Casimir inequalities for a spin-(½, ½, 1) Heisenberg strip with three sites, two pentagons and one hexagon per cell

Each cell n ∈ ℤ has spins aₙ, bₙ and cₙ of lengths ½, ½ and 1 (ħ = 1), and

H = Σₙ [aₙ·bₙ − aₙ·bₙ₊₁ + bₙ·cₙ₊₁ + cₙ·aₙ₊₂ − cₙ·cₙ₊₁].

Bound the ground-state energy per cell, e, in exact rationals by adding angular momenta.

Bounds and percentage ranges are rounded outwards (lower ends down, upper ends up). The gap and percentages come from the printed bounds.

Averaged over n, let x = ⟨aₙ·bₙ⟩, y = ⟨aₙ·bₙ₊₁⟩, z = ⟨bₙ·cₙ₊₁ + cₙ·aₙ₊₂⟩/2 and u = ⟨cₙ·cₙ₊₁⟩, so that e = x − y + 2z − u. A block here is two groups of spins, with one coupling inside each and one between them. The pairs in a group of total length A add up to [A(A + 1) − Σs(s + 1)]/2, and groups of lengths A ≥ B have a scalar product in [−B(A + 1), AB]. A block's lowest level, averaged over its images under the lattice's symmetries, is a linear inequality on the means, and a linear program combines these.

Single bonds give x ≥ −3/4, y ≤ 1/4, z ≥ −1 and u ≤ 1, so e ≥ −3/4 − 1/4 − 2 − 1 = −4.

Blocks of three spins:
- b₁·(a₁ + c₂) ≥ −½×(3/2 + 1), so x + z ≥ −5/4 (the last optimum had −7/4).
Then e = (x + z) − y + z − u ≥ −5/4 − 1/4 − 1 − 1 = −7/2 = −3.5. An optimal point is x = −1/4, y = 1/4, z = −1, u = 1. Such blocks of four, five or six gain nothing in x, y, z and u alone.

Bring in the uncoupled p = ⟨bₙ·cₙ + cₙ·aₙ₊₁⟩/2, q = ⟨aₙ·aₙ₊₁ + bₙ·bₙ₊₁⟩/2 and r = ⟨bₙ·cₙ₊₂ + cₙ·aₙ₊₃⟩/2, which must cancel in the end:
- With a₁ + b₁ of length 0 or 1, −2 b₂·(a₁ + b₁) + a₁·b₁ is at least 0 − 3/4 = −3/4 or −1 + 1/4 = −3/4, so x − 2y − 2q ≥ −3/4.
- With b₁ + c₂ of length ½ or 3/2, −3 c₁·(b₁ + c₂) + 2 b₁·c₂ is at least −3/2 − 2 = −7/2 or −9/2 + 1 = −7/2, so 2z − 3u − 3p ≥ −7/2.
- With b₁ + c₂ of length ½ or 3/2, −3 c₃·(b₁ + c₂) + 2 b₁·c₂ is at least −3/2 − 2 = −7/2 or −9/2 + 1 = −7/2, so 2z − 3u − 3r ≥ −7/2.
- With b₁ + b₂ of length 0 or 1, (b₁ + b₂)·(c₂ + c₃) + 3 b₁·b₂ is at least 0 − 9/4 = −9/4 or −3 + 3/4 = −9/4, so 2z + p + 3q + r ≥ −9/4.
Then e = (1/2)(x − 2y − 2q) + (1/2)(x + z) + (7/18)z + (1/9)(2z − 3u − 3p) + (1/9)(2z − 3u − 3r) + (1/3)(2z + p + 3q + r) − (1/3)u ≥ −3/8 − 5/8 − 7/18 − 7/18 − 7/18 − 3/4 − 1/3 = −13/4 = −3.25. An optimal point is x = −1/4, y = 0, z = −1, u = 1, p = −1/2, q = 1/4, r = −1/2.

All two-group blocks of up to six among nine consecutive spins (ordered a₁, b₁, c₁, a₂, …), with 16 unknowns, give e ≥ −3.0891 from 16 inequalities, a separate certificate that is not printed. The uncoupled p, q and r were picked with hindsight, by trying subsets of the means in this program's certificate.

From above, take products of blocks in which two groups at full length are coupled to their least total spin. The projection theorem gives the moments, and a bond between blocks has their product. Periods of 1, 2 and 3 cells were searched.
- Single spins, repeated every cell: point a₁, b₁ up and c₁ down. Then x = 1/4, y = 1/4, z = −1/2 and u = 1, so e ≤ −2.
- Pairs: nothing lower was found.
- Up to five spins: nothing lower was found.

Numerically, locally translation-invariant density matrices on 9 spins certify e ≥ −2.669 (0.5 s for the best cluster tried), and a matrix-product state of bond dimension 32 certifies e ≤ −2.478 (2 s). The gap between the rational bounds −3.0891 (from all two-group blocks) and −2 is 1.09, about 44% of |e| ≈ 2.478. By the numerical bounds, the rational lower bound's own error is 38 to 57% of that gap.

The matrix-product state has x = −0.032, y = 0.053, z = −0.863, u = 0.667, p = −0.367, q = 0.154 and r = −0.379 (uncertified). Its excess over −13/4 is the sum of each inequality's slack times its multiplier:

inequality | slack | multiplier | product
x − 2y − 2q ≥ −3/4 | 0.304 | 1/2 | 0.152
x + z ≥ −5/4 | 0.355 | 1/2 | 0.178
z ≥ −1 | 0.137 | 7/18 | 0.053
2z − 3u − 3p ≥ −7/2 | 0.874 | 1/9 | 0.097
2z − 3u − 3r ≥ −7/2 | 0.910 | 1/9 | 0.101
2z + p + 3q + r ≥ −9/4 | 0.240 | 1/3 | 0.080
u ≤ 1 | 0.333 | 1/3 | 0.111

These products, from the rounded means, add up to 0.772.